Temple and Lehmann bounds for a power-law potential in the p wave

In the continuum in three dimensions, H = −∇² + V(r) (ħ = 1, mass ½), with V(r) = r. Bound the lowest level E with ℓ = 1, using N-term polynomials in r times r² e^(−r) or in r² times r² e^(−0.25r²) as reduced radial functions. Errors are relative to the kinetic energy.

Bounds are rounded outwards (lower ones down, upper ones up), and Temple's parameter ρ is rounded down. Errors and the gap come from the printed numbers.

Temple's bound, E ≥ ⟨H⟩ − σ²/(ρ − ⟨H⟩) with σ² = ⟨H²⟩ − ⟨H⟩², follows from (H − E)(H − ρ) ≥ 0. It needs a ρ above ⟨H⟩ and no higher than the rest of this sector's spectrum. Interval arithmetic shows V + 2/r² ≥ 7.8124 + 0.067284/sinh²(0.2r) − 6.75 sech²(0.2r). That Pöschl–Teller potential, a constant plus α²s(s − 1)/sinh²(αr) − α²b(b + 1) sech²(αr) with α = 0.2, s = 1.89 and b = 12.5, adds −α²(b − s − 2n)² to that constant for n nodes. It therefore has its second level at 7.8124 − (0.2·8.61)² ≈ 4.847, so take ρ = 4.84. For reference, node counting gives 3.36125452 < E < 3.36125453, with a kinetic energy near 1.12. The tables give the N-term Ritz upper bound, that state's variance and Temple bound, and Lehmann's lower bound. Brackets give errors from the middle of the node count's interval.

For u = r² e^(−r), Hu/u = 4/r − 1 + r. ⟨1/r⟩ = 1/2 = 0.5 and ⟨r⟩ = 5/2 = 2.5, so ⟨H⟩ ≈ 3.50000. The square is 16/r² − 8/r + 9 − 2r + r², so ⟨H²⟩ ≈ 5.3333 − 4.0000 + 9.0000 − 5.0000 + 7.5000 ≈ 12.8333 and σ² ≈ 0.5833. Temple subtracts 0.5833/1.340 ≈ 0.4353.
With u normalized and ru added, the matrices of 1, H and H² are S ≈ [[1, 2.5], [2.5, 7.5]], H ≈ [[3.5, 9], [9, 29.75]] and G ≈ [[12.8333, 33.4167], [33.4167, 125.333]]. From the unrounded entries, Ritz's equation is λ² − 8.80000λ + 18.5000 ≈ 0. Lehmann's bound, the best Temple bound in the span, is the root below ρ of det(G − ρH − λ(H − ρS)), here λ² − 13.1934λ + 31.5372 ≈ 0.
N | Ritz | its σ² | its Temple bound | Lehmann
1 | 3.50 (12%) | 0.583 | 3.06 (27%) | 3.06 (27%)
2 | 3.48 (11%) | 0.751 | 2.92 (39%) | 3.13 (21%)
3 | 3.406 (4.0%) | 0.215 | 3.25 (9.9%) | 3.334 (2.4%)
4 | 3.3666 (0.48%) | 0.0438 | 3.336 (2.3%) | 3.350 (1.0%)
6 | 3.36341 (0.19%) | 0.0287 | 3.343 (1.6%) | 3.3583 (0.26%)
8 | 3.361323 (0.0061%) | 0.00175 | 3.3601 (0.10%) | 3.36079 (0.041%)
At N = 8 (30 ms), the Ritz state's innermost 1% of probability carries 70% of σ², and its outermost 1% carries 15%.

For u = r² e^(−0.25r²), Hu/u = 2.5 + r − 0.25r². ⟨r⟩ = 8√2/(3√π) ≈ 2.127692 and ⟨r²⟩ = 5, so ⟨H⟩ ≈ 3.377692. The square is 6.25 + 5r − 0.25r² − 0.5r³ + 0.0625r⁴, so ⟨H²⟩ ≈ 6.25000 + 10.63846 − 1.25000 − 6.38308 + 2.18750 ≈ 11.44288 and σ² ≈ 0.03408. Temple subtracts 0.03408/1.462 ≈ 0.02331.
Adding r²u gives S ≈ [[1, 5], [5, 35]], H ≈ [[3.37769, 16.5162], [16.5162, 130.879]] and G ≈ [[11.4429, 54.209], [54.209, 509.756]]. From the unrounded entries, Ritz's equation is λ² − 8.393692λ + 16.92864 ≈ 0. Lehmann's is λ² − 9.424351λ + 20.36177 ≈ 0.
N | Ritz | its σ² | its Temple bound | Lehmann
1 | 3.3777 (1.5%) | 0.0341 | 3.3543 (0.62%) | 3.3543 (0.62%)
2 | 3.3693 (0.72%) | 0.0265 | 3.351 (0.92%) | 3.3546 (0.59%)
3 | 3.361474 (0.020%) | 0.001692 | 3.36032 (0.083%) | 3.36035 (0.081%)
4 | 3.361474 (0.020%) | 0.00169 | 3.36033 (0.083%) | 3.36042 (0.075%)
6 | 3.361279 (0.0022%) | 0.000318 | 3.36106 (0.017%) | 3.36107 (0.016%)
8 | 3.3612604 (0.00052%) | 0.000109 | 3.361186 (0.0061%) | 3.361188 (0.0059%)
At N = 8 (50 ms), the Ritz state's innermost 1% of probability carries 51% of σ², and its outermost 1% carries 9%. The node count's ρ = 4.88 would take Lehmann's bound to 3.361191 (0.0057%).

With ρ = 4.84, the tables give at best 3.361188 ≤ E ≤ 3.3612604, a gap of 0.0065%.